Choosing operators to bound an observable: 4 electrons in 4 orbitals of adenine with its C4–H13 bond stretched to 1.40 Å

Adenine (C₅H₅N₅, SMILES Nc1ncnc2[nH]cnc12, with its heavy atoms numbered from the left), with its C4–H13 bond stretched from 1.08 to 1.40 Å. Bond lengths in Å: N3–C4, C4–N5 1.32; N5–C6 1.33. We keep 4 electrons in 4 localized RHF/6-31G orbitals, and freeze the other 66. Filled in the mean field: 1 = π(C4–N5–C6), 2 = σ(C4–H13). Empty: 3 = σ*(C4–H13), 4 = π*(N3–C4–N5).

Let a_p and b_p remove an up and a down electron from orbital p, and E_pq = a_p†a_q + b_p†b_q. Then H = Σ h_pq E_pq + ½ Σ (pq|rs) (E_pq E_rs − δ_qr E_ps) is defined by these rounded integrals, with h_pq = h_qp and (pq|rs) = (qp|rs) = (rs|pq). Any others are set to zero. That can drop small repulsion integrals, apart from their mean field, which we add to h. With that and the rounding, this H is only a model of the active space. Energies are in millihartree.
h11 = −1539, h22 = −1768, h33 = −1202, h44 = −1196, h14 = 50, h23 = −142
(11|11) = 482, (11|22) = 291, (11|33) = 292, (11|44) = 394, (22|22) = 606, (22|33) = 580, (22|44) = 387, (33|33) = 597, (33|44) = 388, (44|44) = 474
(12|12) = 8, (13|13) = 5, (14|14) = 90, (23|23) = 164, (24|24) = 26, (34|34) = 21
(11|14) = 71, (11|23) = 63, (22|14) = −67, (22|23) = 21, (33|14) = −65, (44|14) = −33, (44|23) = 106
(12|13) = 6, (12|24) = −13, (12|34) = −11, (13|24) = −10, (13|34) = −9, (14|23) = −30, (24|34) = 21

E₀ is the lowest energy of this finite-basis H for 4 electrons with total spin 0. ⟨H⟩ is linear in the moments γ_pq = ⟨E_pq⟩ and Γ(pq|rs) = ⟨E_pq E_rs⟩ − δ_qr γ_ps, the spin-free one- and two-electron reduced density matrices (RDMs). As H is real, we can take the state to be real, with γ_pq = γ_qp and Γ(pq|rs) = Γ(rs|pq) = Γ(qp|sr). Minimizing ⟨H⟩ over all values of the moments that meet a chosen set of necessary conditions is a semidefinite program, and gives a lower bound (the variational 2-RDM method, or bootstrap).

Our operators are the excitations E_pq, the triplet excitations M_pq = √6 b_p†a_q, the singlet pairs S_pq = b_q a_p + b_p a_q, the triplet pairs T_pq = √6 a_q a_p, the hole pairs S† and T†, and c_p = √2 a_p and c†. The square roots only clear fractions. Averaging a state over all directions of its spin leaves γ and Γ unchanged, so we always do so, for trial states too. Then γ and Γ determine the averages of our operators' products. Normal ordering gives
⟨E_pq†E_rs⟩ = δ_pr γ_qs + Γ(qp|rs)
⟨M_pq†M_rs⟩ = 3δ_pr γ_qs − Γ(qp|rs) − 2Γ(qs|rp)
⟨S_pq†S_rs⟩ = Γ(pr|qs) + Γ(ps|qr)
⟨T_pq†T_rs⟩ = Γ(pr|qs) − Γ(ps|qr)
For holes, add 2δ_pq w_rs + 2δ_rs w_pq − δ_ps w_rq − δ_rq w_ps to each Γ(pq|rs), where w = δ − γ.

The N-representability conditions that we impose are:
- Sum rules, two for the number of electrons and one for the total spin: Σ γ_pp = 4, Σ_r Γ(pq|rr) = 3γ_pq and Σ_r Γ(pr|rq) = 0.
- Box bounds: 0 ≤ γ_pp ≤ 2, 0 ≤ Γ(pp|qq) ≤ 4, and any other γ is within ±1 and Γ within ±2.
- ⟨A†A⟩ ≥ 0 for each single operator A above.
- The square O†O has ⟨O†O⟩ ≥ 0 for every real combination O of the operators in a chosen basis, so that their moment matrix ⟨A†B⟩ is positive semidefinite. It has a block for each type of operator, and the constant 1 counts as type E. Complete blocks give the P (S, T), Q (S†, T†) and G (E, M) conditions.

This H is small enough to diagonalize, so we do that first. To make a trial state, we take the main kets of the exact lowest state, and optimize and round their amplitudes. This trial state, which we don't normalize, gives an upper bound. In its kets, pq creates the singlet pair a_p†b_q† + a_q†b_p†, and pp creates a_p†b_p†.
ψ = 100|11 22⟩ − 14|11 33⟩ − 9|22 44⟩ − 2|11 44⟩ − 2|12 34⟩ − 2|14 22⟩ + |33 44⟩
Its energy is U ≈ −4411.385, and its correlation energy, counted from its first ket, is 33. The orbitals hold 1.98, 1.96, 0.04 and 0.02 electrons. By the gap we mean U minus the lower bound, and by a gain or loss a rise or fall of the lower bound. We also solve with complete blocks beforehand, and use that bound and E₀ to judge our progress and decide when to stop.

We want to bound X = γ44 in the lowest state with this number and spin. It is the number of electrons in orbital 4, and is 0.019 in ψ. That lowest state has ⟨H⟩ ≤ U, so we add that to the conditions, and find the least and the greatest X that they allow. We start from the 50 operators that come nearest to annihilating ψ, add 4 by a greedy search for the energy's bound, and drop 24 that add little to it. That gives this basis:
Block E: E12, E14, E21, E23, E24, E32, E33, E34, E44
Block M: all but M22, M32, M41 and M42
Block S: S22, S23, S33, S44
Block S†: S11†, S14†, S22†, S23†, S44†

We first find the interval that complete blocks allow, so that we can stop if ours gets nearly as narrow. At each step we look for single operators or groups of up to three that would rule out the solution at either end, and shortlist them by cheap estimates that use ψ. We try each candidate by solving for both ends again, and keep the one that narrows the interval most per operator. Those that we show or work through are picked afterwards: the winner, the best for each end and for the energy, and a sample that favours the better ones. We give each with the lowest eigenvalue that its block would have at each end's solution, and with what it would gain for the energy's own lower bound. The ends are rounded outwards, and their rises and falls follow from the rounded ends. Choices are made before rounding, and ties or very near ties are broken arbitrarily. Gains, losses and computed bounds follow from the rounded gaps, so a very small gain or loss shows as zero. Moments, matrix entries, weights and other diagnostics are each rounded from unrounded values, so they can disagree in the last digits, or show as zero when small. Numbers are computed in floating point unless they are called proved. Proved bounds are also rounded outwards, and the proof rounds U up. By the minimizer we mean the optimal moments, taken near their analytic centre if they aren't unique.

Step 1. Now 0.0004 ≤ X ≤ 0.1341, and the gap is 15.19. We try 20 candidates, and show 9.
The solution with the least X has Γ(23|32) = −0.0063 (−0.001 in ψ; coefficient 164 in ⟨H⟩, counting every term with this moment), Γ(22|23) = −0.065 (0.00 in ψ; coefficient 42 in ⟨H⟩), γ23 = −0.058 (0.00 in ψ; coefficient −284 in ⟨H⟩), γ22 = 1.97, γ33 = 0.0465, Γ(22|22) = 1.96 and Γ(23|23) = −0.280. For O = E23 + 0.14 E32 + 0.03 E22,
⟨O†O⟩ = [γ33 + Γ(23|32)] + 0.0196[γ22 + Γ(23|32)] + 0.0009[γ22 + Γ(22|22)] + 0.28Γ(23|23) + 0.06[γ23 + Γ(22|23)] + 0.0084Γ(22|23) = 0.0402 + 0.0385 + 0.0035 − 0.0784 − 0.0074 − 0.0005 = −0.0041, against 0.0043 in ψ.
add | eigenvalue at the least X | at the greatest | rise of the least X | fall of the greatest | gain for the energy
E22 | −0.0044 | −0.00037 | 0.0001 | 0.0002 | 0.05
E42 | −0.00020 | −0.0012 | 0.0000 | 0.0001 | 0.01
E43 | −0.00018 | −0.00076 | 0.0001 | 0.0000 | 0.02
M32 | −0.042 | −0.24 | 0.0015 | 0.0098 | 2.68
M41 | −0.037 | −0.31 | 0.0020 | 0.0053 | 2.24
M42 | −0.0015 | −0.12 | 0.0002 | 0.0119 | 1.93
S11 | −0.045 | −0.040 | 0.0020 | 0.0024 | 0.33
S33† | −0.066 | −0.075 | 0.0012 | 0.0092 | 1.20
T12, T34 | −0.000018 | 0.16 | 0.0000 | 0.0000 | 0.00
We keep M42, which moves an electron from σ(C4–H13) to π*(N3–C4–N5) and flips its spin.

Step 2. Now 0.0006 ≤ X ≤ 0.1222, and the gap is 13.26. We try 17 candidates, and show 9.
The solution with the greatest X has Γ(13|24) = 0.57 (0.04 in ψ; coefficient −20 in ⟨H⟩), γ22 = 1.93, γ33 = 0.07, Γ(13|31) = −0.01 and Γ(24|42) = −0.05. For O = E13 − 0.3 E42,
⟨O†O⟩ = [γ33 + Γ(13|31)] + 0.09[γ22 + Γ(24|42)] − 0.6Γ(13|24) = 0.060 + 0.169 − 0.342 = −0.113, against 0.15 in ψ.
add | at the least | at the greatest | rise | fall | energy
E11 | −0.0045 | −0.0014 | 0.0001 | 0.0004 | 0.02
E13, E42 | −0.00027 | −0.11 | 0.0000 | 0.0013 | 0.87
E42 | −0.000052 | −0.00025 | 0.0000 | 0.0000 | 0.01
E43 | −0.000018 | −0.0067 | 0.0000 | 0.0004 | 0.01
M32 | −0.041 | −0.25 | 0.0017 | 0.0111 | 2.29
M32, M41 | −0.054 | −0.70 | 0.0027 | 0.0129 | 3.34
M41 | −0.037 | −0.32 | 0.0021 | 0.0041 | 2.13
S11 | −0.046 | −0.018 | 0.0019 | 0.0006 | 0.02
S33† | −0.067 | −0.069 | 0.0012 | 0.0091 | 0.18
We keep M32, which moves an electron from σ(C4–H13) to σ*(C4–H13) and flips its spin.

Step 3. Now 0.0023 ≤ X ≤ 0.1111, and the gap is 10.97. We try 15 candidates, and show 6.
The solution with the greatest X has Γ(14|14) = −0.41 (−0.18 in ψ; coefficient 90 in ⟨H⟩) and Γ(14|23) = 0.34 (0.04 in ψ; coefficient −60 in ⟨H⟩). For A = M23, B = M14, C = M41 and D = M32,
⟨A†A⟩ = 3γ33 − 2Γ(22|33) − Γ(23|32) = 0.16
⟨A†B⟩ = −2Γ(12|34) − Γ(14|32) = −0.053, ⟨B†B⟩ = 3γ44 − 2Γ(11|44) − Γ(14|41) = 0.30
⟨A†C⟩ = −2Γ(13|24) − Γ(14|23) = −0.45, ⟨B†C⟩ = −3Γ(14|14) = 1.23, ⟨C†C⟩ = 3γ11 − 2Γ(11|44) − Γ(14|41) = 5.64
⟨A†D⟩ = −3Γ(23|23) = 0.95, ⟨B†D⟩ = −2Γ(13|24) − Γ(14|23) = −0.45, ⟨C†D⟩ = −2Γ(12|34) − Γ(14|32) = −0.05, ⟨D†D⟩ = 3γ22 − 2Γ(22|33) − Γ(23|32) = 5.82
So O = A − 0.9B + 0.3C − 0.2D has ⟨O†O⟩ = −0.23, against 0.25 in ψ.
add | at the least | at the greatest | rise | fall | energy
1 | −0.00010 | −0.0026 | 0.0001 | 0.0007 | 0.02
E22 | −0.000087 | −0.0032 | 0.0001 | 0.0009 | 0.02
E41 | −0.0087 | −0.11 | 0.0021 | 0.0223 | 4.51
M41 | −0.015 | −0.13 | 0.0010 | 0.0018 | 1.05
S12, S34 | 0 | −0.032 | 0.0000 | 0.0011 | 0.41
T14, T23 | −0.00012 | −0.0035 | 0.0000 | 0.0001 | 0.08
We keep E41, which moves an electron from π(C4–N5–C6) to π*(N3–C4–N5).

Step 4. Now 0.0044 ≤ X ≤ 0.0888, and the gap is 6.46. We try 17 candidates, and show 5.
The solution with the greatest X has Γ(13|24) = 0.40 (0.04 in ψ; coefficient −20 in ⟨H⟩) and Γ(23|23) = −0.32 (−0.27 in ψ; coefficient 164 in ⟨H⟩). For A = M23, B = M32 and C = M41,
⟨A†A⟩ = 3γ33 − 2Γ(22|33) − Γ(23|32) = 0.17
⟨A†B⟩ = −3Γ(23|23) = 0.95, ⟨B†B⟩ = 3γ22 − 2Γ(22|33) − Γ(23|32) = 5.82
⟨A†C⟩ = −2Γ(13|24) − Γ(14|23) = −0.85, ⟨B†C⟩ = −2Γ(12|34) − Γ(14|32) = −0.10, ⟨C†C⟩ = 3γ11 − 2Γ(11|44) − Γ(14|41) = 5.71
So O = A − 0.2B + 0.1C has ⟨O†O⟩ = −0.086, against 0.061 in ψ.
add | at the least | at the greatest | rise | fall | energy
E11 | −0.00062 | −0.0089 | 0.0001 | 0.0006 | 0.32
E31 | −0.00078 | −0.059 | 0.0000 | 0.0030 | 0.21
M41 | −0.014 | −0.27 | 0.0009 | 0.0165 | 2.06
S11 | −0.0079 | −0.035 | 0.0007 | 0.0011 | 0.46
S12, S34 | 0 | −0.056 | 0.0000 | 0.0035 | 0.10
We keep M41, which moves an electron from π(C4–N5–C6) to π*(N3–C4–N5) and flips its spin.

Step 5. Now 0.0053 ≤ X ≤ 0.0723, and the gap is 4.40. We try 14 candidates, and show 9.
The solution with the greatest X has Γ(22|22) = 1.903 (1.96 in ψ), γ22 = 1.944, γ33 = 0.06, Γ(23|23) = −0.31 and Γ(33|33) = 0.05. For O = S22† + 0.2 S33†,
⟨O†O⟩ = [4 − 4γ22 + 2Γ(22|22)] + 0.04[4 − 4γ33 + 2Γ(33|33)] + 0.8Γ(23|23) = 0.030 + 0.154 − 0.248 = −0.064, against 0.016 in ψ.
add | at the least | at the greatest | rise | fall | energy
1 | −0.00066 | −0.010 | 0.0001 | 0.0009 | 0.02
1, E22 | −0.00067 | −0.016 | 0.0002 | 0.0111 | 0.53
E11, E22 | −0.00094 | −0.051 | 0.0002 | 0.0111 | 0.53
E13 | −0.000019 | −0.000003 | 0.0000 | 0.0000 | 0.01
E22 | −0.00065 | −0.0079 | 0.0001 | 0.0008 | 0.01
E42 | −0.00011 | −0.00023 | 0.0000 | 0.0001 | 0.02
S11 | −0.0064 | −0.11 | 0.0009 | 0.0060 | 1.24
S14 | −0.00075 | −0.0068 | 0.0000 | 0.0002 | 0.00
S33† | −0.011 | −0.12 | 0.0004 | 0.0178 | 1.14
We keep S33†, which puts a singlet pair into σ*(C4–H13).

Step 6. Now 0.0057 ≤ X ≤ 0.0545, and the gap is 3.26. We try 13 candidates, and show 9.
The solution with the greatest X has Γ(14|14) = −0.299 (−0.18 in ψ; coefficient 90 in ⟨H⟩), Γ(11|11) = 1.94, Γ(12|13) = 0.000, Γ(22|33) = 0.001, Γ(23|32) = 0.001, Γ(24|34) = −0.0052 and Γ(44|44) = 0.045. For O = S44 + 0.9 S23 + 0.15 S11,
⟨O†O⟩ = 2Γ(44|44) + 0.81[Γ(22|33) + Γ(23|32)] + 0.045Γ(11|11) + 3.6Γ(24|34) + 0.6Γ(14|14) + 0.54Γ(12|13) = 0.0900 + 0.0016 + 0.0873 − 0.0187 − 0.1794 + 0.0000 = −0.0192, against 0.017 in ψ.
add | at the least | at the greatest | rise | fall | energy
1 | −0.0011 | −0.0029 | 0.0004 | 0.0007 | 0.30
E11 | −0.0011 | −0.0031 | 0.0004 | 0.0007 | 0.31
E42 | −0.000042 | −0.00026 | 0.0000 | 0.0001 | 0.01
E43 | −0.0020 | −0.011 | 0.0002 | 0.0013 | 0.07
S11 | −0.0045 | −0.031 | 0.0006 | 0.0040 | 0.55
S14 | −0.00076 | −0.027 | 0.0001 | 0.0021 | 0.06
S12†, S13†, S34† | 0 | −0.00060 | 0.0000 | 0.0001 | 0.00
T14, T23 | −0.0035 | −0.050 | 0.0001 | 0.0034 | 0.25
T14†, T23† | −0.0035 | −0.050 | 0.0001 | 0.0034 | 0.25
We keep S11, which takes a singlet pair from π(C4–N5–C6).

Step 7. Now 0.0063 ≤ X ≤ 0.0505, and the gap is 2.712. We try 13 candidates, and show 7.
The solution with the least X has γ44 = 0.006 (0.019 in ψ). For A = E14, B = E23, C = E41 and D = E11,
⟨A†A⟩ = γ44 + Γ(14|41) = 0.00697
⟨A†B⟩ = Γ(14|32) = −0.0113, ⟨B†B⟩ = γ33 + Γ(23|32) = 0.041
⟨A†C⟩ = Γ(14|14) = −0.1022, ⟨B†C⟩ = Γ(14|23) = 0.059, ⟨C†C⟩ = γ11 + Γ(14|41) = 1.99
⟨A†D⟩ = γ14 + Γ(11|14) = −0.057, ⟨B†D⟩ = Γ(11|23) = −0.032, ⟨C†D⟩ = Γ(11|14) = −0.03, ⟨D†D⟩ = γ11 + Γ(11|11) = 3.99
So O = A + 0.2B + 0.05C + 0.02D has ⟨O†O⟩ = −0.0010, against 0.0028 in ψ.
add | at the least | at the greatest | rise | fall | energy
E11 | −0.0012 | −0.00033 | 0.0003 | 0.0000 | 0.116
E22 | −0.0012 | −0.00026 | 0.0003 | 0.0000 | 0.107
E31 | −0.00053 | −0.0031 | 0.0002 | 0.0009 | 0.089
S12, S34 | −0.00086 | −0.0026 | 0.0002 | 0.0002 | 0.097
S14 | −0.00030 | −0.010 | 0.0000 | 0.0008 | 0.046
T14, T23 | −0.0034 | −0.024 | 0.0001 | 0.0018 | 0.154
T14†, T23† | −0.0034 | −0.024 | 0.0001 | 0.0018 | 0.154
We keep E31, which moves an electron from π(C4–N5–C6) to σ*(C4–H13).

Step 8. Now 0.0065 ≤ X ≤ 0.0496, and the gap is 2.623. We try 13 candidates, and show 7.
The solution with the greatest X has Γ(12|43) = 0.012 (0.002 in ψ; coefficient −22 in ⟨H⟩), Γ(13|42) = −0.011 (−0.001 in ψ; coefficient −20 in ⟨H⟩), Γ(11|44) = 0.005, Γ(14|41) = 0.005, Γ(22|33) = 0.001 and Γ(23|32) = 0.001. For O = T14 − T23,
⟨O†O⟩ = [Γ(11|44) − Γ(14|41)] + [Γ(22|33) − Γ(23|32)] − 2[Γ(12|43) − Γ(13|42)] = 0.000 + 0.000 − 0.046 = −0.046, against 0.0023 in ψ.
add | at the least | at the greatest | rise | fall | energy
E11 | −0.00076 | −0.0015 | 0.0002 | 0.0001 | 0.109
E13 | −0.00040 | −0.0068 | 0.0000 | 0.0008 | 0.053
S12, S34 | −0.00076 | −0.0021 | 0.0001 | 0.0001 | 0.077
S14 | −0.00016 | −0.0085 | 0.0000 | 0.0008 | 0.052
S12†, S34† | −0.00064 | −0.0019 | 0.0000 | 0.0001 | 0.048
T14, T23 | −0.0032 | −0.023 | 0.0001 | 0.0016 | 0.141
T14†, T23† | −0.0032 | −0.023 | 0.0001 | 0.0016 | 0.141
We keep T14 and T23.

Step 9. Now 0.0066 ≤ X ≤ 0.0480, and the gap is 2.482. We try 9 candidates, and show 6.
The solution with the greatest X has Γ(11|14) = −0.09 (−0.04 in ψ; coefficient 142 in ⟨H⟩) and Γ(13|43) = 0.0021 (0.0000 in ψ; coefficient −18 in ⟨H⟩). For A = S14, B = S33, C = S22 and D = S11,
⟨A†A⟩ = Γ(11|44) + Γ(14|41) = 0.0096
⟨A†B⟩ = 2Γ(13|43) = 0.0041, ⟨B†B⟩ = 2Γ(33|33) = 0.0834
⟨A†C⟩ = 2Γ(12|42) = −0.005, ⟨B†C⟩ = 2Γ(23|23) = −0.566, ⟨C†C⟩ = 2Γ(22|22) = 3.90
⟨A†D⟩ = 2Γ(11|14) = −0.181, ⟨B†D⟩ = 2Γ(13|13) = 0.017, ⟨C†D⟩ = 2Γ(12|12) = 0.01, ⟨D†D⟩ = 2Γ(11|11) = 3.89
So O = A − B − 0.14C + 0.05D has ⟨O†O⟩ = −0.0061, against 0.0057 in ψ.
add | at the least | at the greatest | rise | fall | energy
E11 | −0.00074 | −0.0017 | 0.0002 | 0.0002 | 0.121
E13 | −0.000009 | −0.0010 | 0.0000 | 0.0001 | 0.003
E42 | −0.000008 | −0.000071 | 0.0000 | 0.0000 | 0.001
E43 | −0.0016 | −0.0045 | 0.0002 | 0.0009 | 0.136
S14 | −0.00061 | −0.0033 | 0.0000 | 0.0003 | 0.034
S12†, S34† | −0.00037 | −0.0018 | 0.0000 | 0.0001 | 0.009
We keep E43, which moves an electron from σ*(C4–H13) to π*(N3–C4–N5).

Step 10. Now 0.0068 ≤ X ≤ 0.0471, and the gap is 2.346. We try 9 candidates, and show 4.
The solution with the greatest X has Γ(22|44) = 0.08 (0.03 in ψ) and Γ(11|11) = 1.946 (1.979 in ψ). For A = E11, B = E22, C = E33 and D = E44,
⟨A†A⟩ = γ11 + Γ(11|11) = 3.899
⟨A†B⟩ = Γ(11|22) = 3.8266, ⟨B†B⟩ = γ22 + Γ(22|22) = 3.906
⟨A†C⟩ = Γ(11|33) = 0.0812, ⟨B†C⟩ = Γ(22|33) = 0.0016, ⟨C†C⟩ = γ33 + Γ(33|33) = 0.087
⟨A†D⟩ = Γ(11|44) = 0.0048, ⟨B†D⟩ = Γ(22|44) = 0.0846, ⟨C†D⟩ = Γ(33|44) = 0.0110, ⟨D†D⟩ = γ44 + Γ(44|44) = 0.088
So O = A − B − C + D has ⟨O†O⟩ = −0.014, against 0.0062 in ψ.
add | at the least | at the greatest | rise | fall | energy
E11, E22 | −0.0011 | −0.0045 | 0.0006 | 0.0027 | 0.396
E13, E42 | −0.00045 | −0.0030 | 0.0001 | 0.0006 | 0.038
E42 | −0.00021 | −0.00091 | 0.0000 | 0.0002 | 0.020
S14 | −0.0010 | −0.0051 | 0.0000 | 0.0003 | 0.044
We keep E11 and E22.

We have added 12 operators. We stop here, because little is left to gain in this way. A greedy search for the energy's bound, in which we allow larger groups, would have added the constant, E11, E13, E31, E41, E43, M32, M41, S11, S33†, T14 and T23 instead.
basis | least X | greatest X | energy's gap
chosen for X | 0.007 | 0.045 | 1.950
chosen for the energy | 0.007 | 0.045 | 1.929
complete | 0.007 | 0.043 | 1.729

For a proof, we bound H + fX from below with our basis, where 1/|f| is about the multiplier of the energy condition at each end. The certificates, rounded to rational numbers and verified in exact arithmetic, prove that in every state with this number and spin:
⟨H⟩ + 370X ≥ −4408.62, so ⟨H⟩ ≤ −4411.38 gives X ≥ 0.007.
⟨H⟩ − 150X ≥ −4418.04, so ⟨H⟩ ≤ −4411.38 gives X ≤ 0.045.
So we have proved 0.007 ≤ X ≤ 0.045 in the lowest state of this H with this number and spin. The exact state from our earlier diagonalization has X ≈ 0.020.